Consistent marginals for the spin-(1, ½) Heisenberg chain with three-site exchange

Each cell n ∈ ℤ has spins aₙ and bₙ of lengths 1 and ½ (ħ = 1), and

H = Σₙ [aₙ·bₙ + bₙ·aₙ₊₁ − 0.1 {bₙ·aₙ₊₁, aₙ₊₁·bₙ₊₁}],

where braces are an anticommutator. Bound the ground-state energy per cell, e, by requiring a cluster's density matrix to look translation invariant.

Gaps and percentages come from the printed, rounded numbers, unless stated otherwise.

On the consecutive sites a₁, b₁, a₂, b₂, a₃ (written a₁…a₃), sharing each term equally among its copies gives

K = (1/2) (a₁·b₁ + a₂·b₂ + b₁·a₂ + b₂·a₃) − (1/10) {b₁·a₂, a₂·b₂},

whose translates add up to H. The lowest sectors of K begin at −1.335 for total spin 0 (4 multiplets), −1.450 for 1 (9) and −1.578021 for 2 (8). So e ≥ −1.57803 (bounds are verified and rounded outwards). Averaged over translations, the true state has the same reduced density matrix (marginal) on a₁b₁a₂ and a₂b₂a₃, and minimizing ⟨K⟩ under that condition raises the bound to −1.56920. To see what matters, each row below requires one more operator to have the same mean on all its copies in the cluster. Each was picked for its gain and simplicity, from up to 13 tried at that step.

operator | copies' means in the previous optimal density matrix | e ≥ | part of the full gain so far | lost if only this row is dropped (from unrounded values)
aₙ·bₙ | −0.68, −0.78 | −1.57431 | 42% | 9%
{bₙ·aₙ, aₙ·aₙ₊₁} (anticommutator) | −1.43, −1.35 | −1.57176 | 71% | 57%
aₙ·aₙ₊₁ | 0.902, 0.929 | −1.56922 | 99.8% | 29%

The multipliers of these conditions add terms that cancel between translates. Rounded, they give the certificate

K′ = 0.55 a₁·b₁ + 0.45 a₂·b₂ + 0.5 b₁·a₂ + 0.5 b₂·a₃ − 0.1 {b₁·a₂, a₂·b₂} − 0.15 {b₁·a₁, a₁·a₂} + 0.15 {b₂·a₂, a₂·a₃} − 0.2 a₁·a₂ + 0.2 a₂·a₃.

The lowest sectors of K′ begin at −1.438 for total spin 0, −1.548 for 1 and −1.569362 for 2. So e ≥ −1.56937. The last row's −1.56922 uses the multipliers before rounding, and the full −1.56920 uses all the conditions, in separate certificates.

On a₁…b₃, equal shares give −1.6796, and equal marginals on a₁…b₂ and a₂…b₃ give −1.5560.

operator | copies' means in the previous optimal density matrix | e ≥ | part of the full gain so far | lost if only this row is dropped (from unrounded values)
aₙ·bₙ | −0.59, −0.54, −0.99 | −1.5705 | 88% | 77%
aₙ·bₙ₊₁ | −0.34, −0.56 | −1.5650 | 93% | 11%
aₙ·aₙ₊₁ | 0.927, 0.864 | −1.5565 | 99.6% | 7%

Rounded, the multipliers of these conditions give

K″ = 0.5 a₁·b₁ + 0.48 a₂·b₂ + 0.02 a₃·b₃ + 0.5 b₁·a₂ + 0.5 b₂·a₃ − 0.05 {b₁·a₂, a₂·b₂} − 0.05 {b₂·a₃, a₃·b₃} + 0.1 a₁·b₂ − 0.1 a₂·b₃ + 0.18 a₁·a₂ − 0.18 a₂·a₃.

The lowest sectors of K″ begin at −1.5621 for total spin ½, −1.557 for 3/2 and −1.551 for 5/2. So e ≥ −1.5621. The last row's −1.5565 uses the multipliers before rounding, and the full −1.5560 uses all the conditions, in separate certificates.

Matrix-product states of bond dimension χ give e ≤ −1.5426 (χ = 2), −1.54778 (χ = 4) and −1.54794 (χ = 8 to 32). The best product state found has −1.05000, so the correlation energy is about 0.49794. The table's three lower bounds impose no condition, equal means for the terms of H, and equal marginals. The gap from the third to −1.54794 is given relative to the correlation energy.

best cluster tried of each length | states | no condition | terms of H | marginals | gap | time
b₁a₂b₂ | 12 | −2.2 | −2.2 | −2.2 | 131% | 0.4 s
a₁…b₂ | 36 | −1.799 | −1.596 | −1.596 | 9.7% | 0.06 s
a₁…a₃ | 108 | −1.57803 | −1.5743 | −1.56920 | 4.3% | 0.1 s
a₁…b₃ | 216 | −1.6796 | −1.5704 | −1.5560 | 1.6% | 0.1 s
a₁…a₄ | 648 | −1.566 | −1.563 | −1.5499 | 0.39% | 0.3 s
a₁…b₄ | 1296 | −1.639 | −1.561 | −1.5497 | 0.35% | 0.4 s
a₁…a₅ | 3888 | −1.561 | −1.5567 | −1.54838 | 0.088% | 6 s

Hence −1.54838 ≤ e ≤ −1.54794. The lower bound comes from the marginals on a₁…a₅, by a separate certificate that is not printed. On a₁…a₅, operators outside H close 95% of the gap left at −1.5567.

uncertified mean | optimum on 5 spins | on 9 | trial state
aₙ·bₙ | −0.737 | −0.727 | −0.726
bₙ·aₙ₊₁ | −0.737 | −0.727 | −0.726
{bₙ·aₙ₊₁, aₙ₊₁·bₙ₊₁} | 0.948 | 0.951 | 0.952
{bₙ·aₙ, aₙ·aₙ₊₁} | −1.393 | −1.311 | −1.308
aₙ·aₙ₊₁ | 0.917 | 0.848 | 0.845

With coefficient g on O = {bₙ·aₙ₊₁, aₙ₊₁·bₙ₊₁}, equal marginals within a₁…b₄ and freshly optimized trial states with χ ≤ 16 give:

g | e ≥ | e ≤ | product state | gap | ⟨O⟩ at the optimum | in the trial state
−0.05 | −1.5026 | −1.5006 | −1.0250 | 0.42% | 0.937 | 0.939
−0.1 | −1.5497 | −1.54794 | −1.05000 | 0.35% | 0.950 | 0.952
−0.15 | −1.5975 | −1.5958 | −1.0750 | 0.33% | 0.962 | 0.963
−0.2 | −1.6459 | −1.6442 | −1.1000 | 0.31% | 0.972 | 0.973
−0.3 | −1.7440 | −1.7423 | −1.1500 | 0.29% | 0.990 | 0.989